Gap of an XYZ ferromagnet at its factorizing field on the stack of honeycomb layers

Spins ½ sit on the stack of honeycomb layers (each site has 3 in-plane bonds and 2 interlayer bonds). H sums a term h over the bonds: P + Q, where P projects on |↑↑⟩ − 3|↓↓⟩ and Q on the singlet. Bound the least nonzero level Δ in the limit of large tori.

All bounds are rounded outwards (lower ones down, upper ones up). The percentage width comes from the printed bounds.

In Pauli matrices, h = 1/2 − (2/5)XX′ − (1/10)YY′ − (1/5)(Z + Z′). The two uniform products of |↑⟩ ± (√3/3)|↓⟩ have zero energy, and overlap by 1/2 per site. This H also governs the second moments of a random circuit of Haar gates on sites of dimension 2.

Upper bounds. Call one ground state's spin 0 and the orthogonal spin 1. Then h gives 01 the energy 4/5 and 11 the energy 2/5, with amplitude −1/5 for 01 ↔ 10 and −√3/5 for 01 ↔ 11. Waves of a few flips become orthogonal to both ground states on large tori. One flip spread evenly over all sites costs 5 × 3/5 = 3. The normalized uniform waves of one flip, two on in-plane bonds and two on interlayer bonds have the matrix [[3,−3√2/5,−2√3/5], [−3√2/5,34/5,0], [−2√3/5,0,34/5]], whose lowest level gives Δ ≤ 2.71. Bloch waves of all configurations within 1, 2, 3 moves of one flip (7, 41, 281 per cell, 0.08 s) give 2.71, 2.67, 2.66, and 89.9% of the best one's weight is on single flips. Allowing up to 4 moves gains nothing in the first 3 digits.

Lower bounds come from H² ≥ γH. In H², products of disjoint bonds are ≥ 0, and adjacent ones obey {h,h′} ≥ −c(h + h′), with c set by the worse parity sector of three spins:
on ↑↑↑, ↓↓↑, ↓↑↓, ↑↓↓: h + h′ = [[2,−3,0,−3], [−3,14,−5,0], [0,−5,10,−5], [−3,0,−5,14]]/10, {h,h′} = [[1,−9,15,−9], [−9,45,−35,17], [15,−35,25,−35], [−9,17,−35,45]]/50, c = 2/5
Also h² = h. So each bond is left with γ = 1 − 8 × 2/5 ≈ −2.2, which proves nothing.

Knabe's argument squares the star of bonds at each site, which counts each adjacent pair once and each h² twice. The star of 5 has gap ≥ 0.577 (a root of 25x⁴ − 250x³ + 811x² − 930x + 312). Then each bond is left with γ = 0.577 + 0.577 − 1, and Δ ≥ 0.154.
The squares of bonds have gap (10 − 4√2)/5 ≥ 0.868. Square each instead, correct the count of h², and pay c for the adjacent pairs left over. Then the weakest bonds, the in-plane ones, are left with γ = 2 × 0.868 − 1 − 4 × 2/5 ≈ −0.86, which proves nothing.

A semidefinite program instead splits H² − γH, sharing out its nearby products and each P and Q among clusters so that every cluster's operator is ≥ 0:
clusters added | shapes so far | unknown weights | Δ ≥ | seconds
three connected sites | 3 | 8 | fails (≈ −2.2) | 0.02
a site with its neighbours and all their mutual bonds | 4 | 15 | 0.155 | 0.06
loops of 4 and 6 sites | 6 | 27 | 0.570 | 0.1
all connected sets of 4 | 16 | 90 | 0.570 | 0.3
all connected sets of 5 | 46 | 449 | 0.723 | 1
two loops with a common bond, up to 7 sites | 48 | 477 | 1.07 | 1
Without the products of disjoint bonds, the last row would give 0.155.

So 1.07 ≤ Δ ≤ 2.66, a width of 60% of the upper bound.